Particular solutions in a convex triangle

The vertices are A(0, 0), B(5, 1) and C(1, 3), anticlockwise. Enclose the lowest eigenvalues of the continuum −∇² with hard walls.

Bounds are rounded outwards (lower ones down, upper ones up), and the relative error ε is rounded up.

In polar coordinates about a corner, with θ = 0 on the next side and continuous across the polygon, write [ν] = J_ν(1.87r) sin νθ. If ν is a multiple of 180°/angle, this vanishes on both adjacent sides. The sum u of the terms below solves −∇²u = 1.87²u exactly, and is fitted to be small on the walls. Every fit starts from an accurate finite-element estimate of the level.

corner | angle | terms | r, θ at (1.8, 1.4) | value there
A | 60.26° | 2.09[2.987] + 0.95[5.975] | 2.280, 26.6° | 0.9154
B | 37.87° | 0.12[4.752] | 3.225, 19.4° | 0.0454
C | 81.87° | 0.09[2.199] − 0.02[4.397] | 1.789, 45.0° | 0.0429

side | u at its midpoint, corner by corner | proved bound on its size along the side
AB | 0.0028 | 0.0073
BC | 0.016 | 0.034
CA | 0.0004 | 0.0079

On the disc of radius 1 about (1.8, 1.4), the angular mean of u is 1.004 J₀(1.87r), whose square integrates to 1.004²π×1²(J₀² + J₁²), with J₀ = 0.299 and J₁ = 0.582 at the rim. So ‖u‖ ≥ 1.16. Then ε = (wall maximum)√area/‖u‖ ≤ 0.034√7/1.16 ≤ 0.078, and Moler–Payne puts a level between 1.87²/(1 ± ε), in [3.24, 3.80]. It is λ₁, since finite elements prove λ₂ ≥ 6.93. Longer sums, with the wavenumber refitted, give:

terms | relative error ε | lower | upper | time
8 | 0.013 | 3.466 | 3.558 | 40 ms
16 | 5.6×10⁻⁵ | 3.51153 | 3.51194 | 60 ms
24 | 1.4×10⁻⁵ | 3.511685 | 3.511785 | 90 ms
32 | 4.0×10⁻⁶ | 3.511720 | 3.511749 | 0.1 s
40 | 1.6×10⁻⁶ | 3.511729 | 3.511741 | 0.1 s
48 | 8.6×10⁻⁷ | 3.5117319 | 3.5117380 | 0.2 s

With one corner left out and all 24 terms placed at the others, ε is 0.00093 without C (ν = 2.199), 5.3×10⁻⁶ without B (ν = 4.752) and 2.6×10⁻⁶ without A (ν = 2.987).

Higher levels are enclosed in the same way, and numbered by finite-element bounds on their neighbours.

level | the one before ≤ | the next ≥ | ε, 48 terms | enclosure
2 | 3.52 | 9.18 | 2.5×10⁻⁶ | 7.005880 to 7.005916
3 | 7.01 | 11.3 | 5.7×10⁻⁶ | 9.29901 to 9.29913
4 | 9.30 | 14.5 | 4.0×10⁻⁶ | 11.521682 to 11.521775